A renormalized lower bound for the spin-1 XXZ chain with a field along x

Each site n ∈ ℤ has a spin Sₙ of length 1 (ħ = 1), and

H = Σₙ [SˣₙSˣₙ₊₁ + SʸₙSʸₙ₊₁ − 0.5 SᶻₙSᶻₙ₊₁ − 3 Sˣₙ].

Bound the ground-state energy per site, e, by consistent marginals that a matrix-product tensor compresses.

Bounds are rounded outwards (lower ones down, upper ones up). Gaps come from the printed numbers.

Take the matrix-product state with A(+) = [[9, −7], [−7, −1]], A(0) = [[15, 0], [0, −7]] and A(−) = [[9, 7], [7, −1]]. On the entries 11, 12, 22 of a symmetric M, its transfer map M → ΣAMAᵀ is [[387, 0, 98], [0, −25, 0], [98, 0, 51]], with leading eigenvalue 219 + 14√193 ≈ 413.49. Contracting with the fixed point [[0.787, 0], [0, 0.213]] (shown rounded) on both sides gives ⟨SˣₙSˣₙ₊₁ + SʸₙSʸₙ₊₁⟩ = 0.4900, ⟨SᶻₙSᶻₙ₊₁⟩ = 0.1628 and ⟨Sˣₙ⟩ = 0.8638, so e ≤ −2.1828. Bond dimension χ = 32 gives e ≤ −2.18742. The best product state found has −2.12500, which puts the correlation energy at about 0.06242. Gaps to −2.18742, in brackets below, are fractions of that.

Minimizing the energy over density matrices of a window whose left and right marginals agree gives e ≥ −2.271 on 2 sites (134%), −2.213 on 3 (41%), −2.200 on 4 (20%) and −2.1936 on 5 (9.9%), the last in 12 s.

Beyond four sites, keep only ω = (1⊗W⊗1)ρ(1⊗W⊗1)ᵀ, of side 9χ², where W sends the inner spins to the product of their matrices: ++ → [[130, −56], [−56, 50]], +0 → [[135, 49], [−105, 7]], +− → [[32, 70], [−70, −48]], 0+ → [[135, −105], [49, 7]], 00 → [[225, 0], [0, 49]], 0− → [[135, 105], [−49, 7]], −+ → [[32, −70], [70, −48]], −0 → [[135, −49], [105, 7]], −− → [[130, 56], [56, 50]], and so on. If R and L multiply in one more spin's matrix on the right and on the left, the next length's ω′ ⪰ 0 has tr_right ω′ = (1⊗R)ω(1⊗R)ᵀ and tr_left ω′ = (L⊗1)ω(L⊗1)ᵀ. The state is also averaged over the rotation by π about x, which the four-site ρ must respect. The true state meets all these conditions whatever the tensor, so each entry below is a lower bound on e. A column ends when it stalls, closes the gap or grows costly.

sites | side of ρ | the tensor above | a χ = 3 tensor with energy −2.18643
6 | 729 | −2.1910 (5.7%), 0.3 s | −2.1910 (5.7%), 2 s
8 | 6561 | −2.1889 (2.4%), 0.3 s | −2.1889 (2.4%), 4 s
12 | 3¹² | −2.18801 (0.95%), 0.7 s | −2.18799 (0.91%), 11 s
16 | 3¹⁶ | −2.18793 (0.82%), 0.9 s | −2.18791 (0.79%), 15 s
24 | 3²⁴ | −2.18792 (0.80%), 2 s | −2.18790 (0.77%), 25 s

Compression leaves a gap of 0.00048 at best in this table, 13 times smaller than the 0.00618 of five full sites. A random χ = 2 tensor gives −2.1920 (7.3%) on 12 sites. Altogether −2.18790 ≤ e ≤ −2.18742. The lower bound comes from the table's entry for 24 sites and χ = 3, and the upper from the state with χ = 32, by separate certificates that are not printed.

uncertified mean | optimum on 24 sites, χ = 3 | a trial state of large χ
SˣₙSˣₙ₊₁ + SʸₙSʸₙ₊₁ | 0.5186 | 0.5225
SᶻₙSᶻₙ₊₁ | 0.1747 | 0.1740
Sˣₙ | 0.8730 | 0.8743